Bose–Bose mixture on the striped square lattice at filling 1/2 + 1/2

Each site of the infinite striped square lattice (rows of A sites alternate with rows of B sites) holds any number of bosons a and b, with n = n_a + n_b. An A site (1/2 of all) has 2 AA bonds and 2 AB bonds, and a B site has 2 AB bonds and 2 BB bonds.
H = −Σ_AA K_ij − 2 Σ_AB K_ij − Σ_BB K_ij + Σ u_i, with K_ij = a_i†a_j + b_i†b_j + h.c. and u = 8n_a(n_a − 1) + 8n_b(n_b − 1) + 8n_a n_b, to which B sites add 4n.
Bound e, the lowest energy per site at mean density ⟨n_a⟩ = 1/2 and ⟨n_b⟩ = 1/2.

Bounds and percentage ranges are rounded outwards (lower ends down, upper ends up). Gaps and other percentages come from the printed numbers.

Anderson's bound writes H as a sum of overlapping cluster Hamiltonians h, each at least its lowest level. A chemical potential handles the density: replacing u by v = u − 1.4n shifts e by −1.4. Each h conserves N = Σ n, so small N can be diagonalized (levels at or near the minimum are rounded down, to certified floors). For the tail of large N, h is bounded by a sum of one-site floors, since ±K_ij ≤ n_i + n_j, and minimizing over the composition gives u ≥ 6n² − 8n before the shift on B.
An AA bond has h = −K₁₂ + (1/6)(v₁ + v₂). On |a, b⟩, |ab, 0⟩ (symmetrized) it is [−7/15, −2; −2, 13/15]. For N = 0…4 the lowest levels, with their (N_a, N_b), are 0, −1.233 (1, 0), −1.9082 (1, 1), −1.509 (2, 1), −0.461 (2, 2). For whole n the floor is n² − (77/30)n ≥ 2n − 77/15 on each end, so h ≥ 2N − 154/15, which is at least −0.2667 from N = 5 on.
An AB bond, from A to B, has h = −2K₁₂ + (1/3)v₁ + (1/3)v₂. On |0, ab⟩, |b, a⟩, |a, b⟩, |ab, 0⟩ it is [4.4, −2, −2, 0; −2, 0.4, 0, −2; −2, 0, 0.4, −2; 0, −2, −2, 26/15]. For N = 0…3 the lowest levels, with their (N_a, N_b), are 0, −1.908 (1, 0), −2.5931 (1, 1), −1.128 (2, 1). For whole n the floor is 2n² − (77/15)n ≥ 3n − 124/15 on A and 2n² − 3.8n ≥ 3n − 5.6 on B, so h ≥ 3N − 208/15, which is at least −1.8667 from N = 4 on.
A BB bond has h = −K₁₂ + (1/6)(v₁ + v₂). On |a, b⟩, |ab, 0⟩ (symmetrized) it is [13/15, −2; −2, 2.2]. For N = 0…3 the lowest levels, with their (N_a, N_b), are 0, −0.567 (1, 0), −0.5749 (1, 1), 0.491 (2, 1). For whole n the floor is n² − 1.9n ≥ 2n − 3.8 on each end, so h ≥ 2N − 7.6, which is at least 0.4 from N = 4 on.
So e ≥ 1.4 + 1/2 × (−1.9082) − 2.5931 + 1/2 × (−0.5749) ≥ −2.435.

For the star of bonds around an A site, let h be 0.59u − 2.17n at the centre, plus the mean of 0.15u − 0.54n − K over its 2 AA neighbours, plus the mean of 0.33u − 1.07n − 2.12K over its 2 AB neighbours. For N = 0…8 the lowest levels, with their (N_a, N_b), are 0, −3.056 (1, 0), −4.424 (1, 1), −5.096 (2, 1), −5.611 (2, 2), −5.8119 (3, 2), −5.801 (3, 3), −5.463 (4, 3), −4.925 (4, 4), and none is below −3.970 from there to N = 12. For whole n the floor is 3.54n² − 10.01n ≥ 2n − 9.86 on the centre, 0.45n² − 1.37n ≥ 2n − 6.28 on each of 2 tips and 0.99n² − 2.255n ≥ 2n − 4.55 on each of 2 tips, so h ≥ 2N − 31.52, which is at least −5.52 from N = 13 on.
For the star of bonds around a B site, let h be 0.55u − 2.01n at the centre, plus the mean of 0.26u − 0.6n − 1.88K over its 2 AB neighbours, plus the mean of 0.12u − 0.23n − K over its 2 BB neighbours. For N = 0…8 the lowest levels, with their (N_a, N_b), are 0, −1.538 (1, 0), −2.553 (1, 1), −3.059 (2, 1), −3.34 (2, 2), −3.3427 (3, 2), −3.181 (3, 3), −2.753 (4, 3), −2.173 (4, 4), and none is below −1.271 from there to N = 12. For whole n the floor is 3.3n² − 7.09n ≥ 1.4n − 5.19 on the centre, 0.78n² − 2.28n ≥ 1.4n − 4.24 on each of 2 tips and 0.36n² − 0.855n ≥ 1.4n − 3.525 on each of 2 tips, so h ≥ 1.4N − 20.72, which is at least −2.52 from N = 13 on.
The stars add up to H with u replaced by u − 3.31n, so e ≥ 3.31 + 1/2 × (−5.8119) + 1/2 × (−3.3427) ≥ −1.268.

Trial states bound e from above. The best Gutzwiller product of one-site states that was found has probabilities P(0), P(1), … ≈ 0.132, 0.589, 0.257, 0.021, 0.001, <0.001, … with |⟨a⟩| = 0.66 and |⟨b⟩| = 0.66 on A, and 0.306, 0.563, 0.124, 0.007, <0.001, … with |⟨a⟩| = 0.59 and |⟨b⟩| = 0.59 on B. From its unrounded amplitudes, on-site energy 4.052 and hopping −4.686 give e ≤ −0.634. Products of clusters of 2 sites, holding 1/2 of the AB bonds, give −0.707. Those of 3 sites, holding 2/3 of the AB bonds, give −0.736.

In the table, a cluster's bonds first have equal weights within a class, each with its share of its ends. Then each u, n_a, n_b and bond gets its own weight. The chemical potential is optimized for every entry. Sectors up to the listed N are certified one by one, on symmetric states, which hold the lowest level by Perron–Frobenius. Gaps from the reweighted bounds to −0.736 are relative to T = 4.71, the size of the hopping energy in the cluster product.
clusters | sites | N ≤ | states in the largest sector | e ≥ (equal) | e ≥ (reweighted) | gap | seconds
bonds | 2, 2, 2 | 18 | 100 | −2.435 | −2.362 | 35% | 3
4-rings | 4 | 10 | 1568 | −1.584 | −1.584 | 18% | 1
stars | 5, 5 | 13 | 19100 | −1.285 | −1.266 | 11% | 47

Once averaged over the lattice's symmetries, a state has the same ⟨n⟩, ⟨u⟩ and ⟨K⟩ throughout each class, and reweighting exploits that. The optimum of the equally weighted stars has these uncertified averages:
part | averages | its best share of the class's u or K
α: 1 A site of degree 4 | ⟨n⟩ = 1.15, ⟨u⟩ = 2.92 | 0.59
β: 2 A sites of degree 1 | ⟨n⟩ = 1.11, ⟨u⟩ = 2.37 | 0.15
γ: 2 B sites of degree 1 | ⟨n⟩ = 0.81, ⟨u⟩ = 4.38 | 0.33
2 AA bonds α–β | ⟨K⟩ = 1.78 | 1.00
2 AB bonds α–γ | ⟨K⟩ = 1.69 | 0.53
δ: 1 B site of degree 4 | ⟨n⟩ = 0.84, ⟨u⟩ = 4.78 | 0.55
ε: 2 A sites of degree 1 | ⟨n⟩ = 1.20, ⟨u⟩ = 2.93 | 0.26
ζ: 2 B sites of degree 1 | ⟨n⟩ = 0.88, ⟨u⟩ = 4.61 | 0.12
2 AB bonds δ–ε | ⟨K⟩ = 1.73 | 0.47
2 BB bonds δ–ζ | ⟨K⟩ = 1.41 | 1.00
After reweighting, ⟨u⟩ = 2.89 on A sites, ⟨u⟩ = 4.61 on B sites, ⟨K⟩ = 1.81 on AA bonds, ⟨K⟩ = 1.70 on AB bonds and ⟨K⟩ = 1.41 on BB bonds. Leaving the weights of n, of u or of the bonds unoptimized gives −1.278, −1.278 or −1.267. With all weights free, also making equivalent sites agree on every P(n) up to n = 4 gives −1.264. Thus −1.264 ≤ e ≤ −0.736, and the Gutzwiller bound is too high by 2.1% to 14% of T.

With the hopping scaled by s, using reweighted 4-rings:
s | e ≥ | Gutzwiller e ≤
1/4 | 1.649 | 1.990
1/2 | 0.777 | 1.422
3/4 | −0.343 | 0.480
5/4 | −2.894 | −1.847
3/2 | −4.248 | −3.124
2 | −7.035 | −5.797
As e is concave in s, the true hopping energy at s = 1 is at least (−7.035 + 0.736)/1 = −6.299 and at most (−0.736 − 1.649)/0.75 = −3.18.